Building a superpotential for a sum of two powers, one function at a time

In the continuum in three dimensions, H = −∇² + V(r) (ħ = 1, mass ½), with V(r) = r^(3/2) − 4/√r. Bound the lowest level E with ℓ = 0 and with ℓ = 1 by factorizing H. Errors are relative to the kinetic energy.

Bounds are rounded outwards (lower ones down, upper ones up). Errors come from the printed numbers, unless stated otherwise.

For ℓ = 0 and any φ(r), let A = d/dr − 1/r + φ. On reduced radial functions H = A†A + L, where L = V + φ′ + 2φ/r − φ², so E ≥ inf L (Barta), as A†A ≥ 0. If the solution of Au = 0 has a finite norm and energy, it gives the upper bound ⟨L⟩. Maximizing inf L is a convex problem. Of 34 candidate terms, each step adds the one that does best and can be rounded and proved in interval arithmetic, with near ties going to the shorter formula. A few of the others, picked by rank, are compared with it, using unrounded and uncertified optima. The tables give each step's bounds, L at a few radii, and the time to round and prove the lower bound. Errors are measured from the middle of the node count's interval.

1. Alone, √(0.2 + r) leaves an error of 7.8%. Using a constant instead would make it 5.4 times as large, and using 1/(5 + r) instead would make it 7.0 times as large. With φ = 1.26√(0.2 + r), L = −4/√r − 0.31752 − 1.5876r + r^(3/2) + 2.52√(0.2 + r)/r + 0.63/√(0.2 + r) ≥ −1.58, tightest at r ≈ 0.92. Here u = r exp(−0.84(0.2 + r)^(3/2)).
2. Adding r^(3/4) removes 87% of the error. That gain would be 97% as large with e^(−0.2r), 92% with r e^(−0.04r²) and under 1% with 1/r. With φ = 0.91√(0.2 + r) + 0.38r^(3/4), L = −4/√r + 1.045/r^(1/4) − 0.16562 − 0.8281r + 0.8556r^(3/2) + 1.82√(0.2 + r)/r − 0.6916r^(3/4) √(0.2 + r) + 0.455/√(0.2 + r) ≥ −1.45, tightest at r ≈ 0.42 and 1.4. Here u = r exp(−38r^(7/4)/175 − 91(0.2 + r)^(3/2)/150).
3. Adding r/(0.25 + r²) removes 72% of the error. That gain would be 93% as large with r/√(0.04 + r²), 8.6% with √r and under 1% with 1/r. With φ = 0.7√(0.2 + r) + 0.556r^(3/4) + 0.062r/(0.25 + r²), L = −4/√r + 1.529/r^(1/4) − 0.098 − 0.49r + 0.690864r^(3/2) + 1.4√(0.2 + r)/r − 0.7784r^(3/4) √(0.2 + r) + 0.35/√(0.2 + r) − 0.0868r√(0.2 + r)/(0.25 + r²) + 0.186/(0.25 + r²) − 0.068944r^(7/4)/(0.25 + r²) − 0.127844r²/(0.25 + r²)² ≥ −1.4356, tightest at r ≈ 0.65 and 1.8.

A validated node count gives −1.4300975 < E < −1.4300974, with a kinetic energy near 1.92.
step | lower | error | upper | error | L(0.1) | L(0.52) | L(0.94) | L(1.5) | L(2) | time
1 | −1.58 | 7.8% | −1.4245 | 0.29% | 1.86 | −1.46 | −1.57 | −1.45 | −1.20 | 20 ms
2 | −1.45 | 1.0% | −1.42986 | 0.012% | −0.280 | −1.445 | −1.440 | −1.449 | −1.420 | 50 ms
3 | −1.4356 | 0.29% | −1.430073 | 0.0013% | −1.150 | −1.4337 | −1.4325 | −1.4340 | −1.4338 | 80 ms

Refitting without one term multiplies the final unrounded error by ∞ (√(0.2 + r)), 10 (r^(3/4)) and 3.5 (r/(0.25 + r²)). At step 3 the dual optimum (uncertified), the lowest-energy distribution that these terms can't rule out, puts probabilities 0.024, 0.678 and 0.298 at r ≈ 0.208, 0.655 and 1.82. Its ⟨r⟩ ≈ 0.991 and ⟨V⟩ ≈ −3.35 compare with the true 0.999 and −3.35.

For ℓ = 1, L = V + φ′ + 4φ/r − φ².

1. Alone, √r leaves an error of 6.7%. Using √(0.5 + r) instead would make it 1.8 times as large, and using a constant instead would make it 4.2 times as large. With φ = 1.2√r, L = 1.4/√r − 1.44r + r^(3/2) ≥ 0.82, tightest at r ≈ 1.5. Here u = r² exp(−0.8r^(3/2)).
2. Adding r e^(−r) removes 90% of the error. That gain would be 95% as large with r/√(0.25 + r²). With φ = 1.39√r − 0.666r e^(−r), L = 2.255/√r − 1.9321r + r^(3/2) − 3.33e^(−r) + 0.666r e^(−r) + 1.85148r^(3/2) e^(−r) − 0.443556r²e^(−2r) ≥ 0.963, tightest at r ≈ 0.98 and 2.0. Here u = r² exp(−139r^(3/2)/150 − 0.666e^(−r) − 0.666r e^(−r)).
3. Adding r e^(−4r²) removes 45% of the error. That gain would be 98% as large with r^(3/4). With φ = 1.394√r − 0.69r e^(−r) − 0.13r e^(−4r²), L = 2.273/√r − 1.943236r + r^(3/2) − 3.45e^(−r) + 0.69r e^(−r) + 1.92372r^(3/2) e^(−r) − 0.4761r²e^(−2r) − 0.65e^(−4r²) + 0.36244r^(3/2) e^(−4r²) + 1.04r²e^(−4r²) − 0.1794r²e^(−r(1 + 4r)) − 0.0169r²e^(−8r²) ≥ 0.9699, tightest at r ≈ 1.1 and 2.0.

A validated node count gives 0.978433 < E < 0.978434, with a kinetic energy near 2.36.
step | lower | error | upper | error | L(0.4) | L(0.99) | L(1.5) | L(2.1) | L(3) | time
1 | 0.82 | 6.7% | 0.989 | 0.45% | 1.89 | 0.97 | 0.82 | 0.99 | 1.68 | 10 ms
2 | 0.963 | 0.65% | 0.97871 | 0.012% | 1.274 | 0.964 | 0.969 | 0.966 | 1.105 | 30 ms
3 | 0.9699 | 0.36% | 0.97863 | 0.0083% | 1.0165 | 0.9704 | 0.9748 | 0.9713 | 1.097 | 80 ms

At step 2 the dual optimum (uncertified), the lowest-energy distribution that these terms can't rule out, puts probabilities 0.443 and 0.557 at r ≈ 0.968 and 2.00. Its ⟨r⟩ ≈ 1.54 and ⟨V⟩ ≈ −1.38 compare with the true 1.55 and −1.38.

These factorizations alone put the excitation energy between 2.399 and 2.415.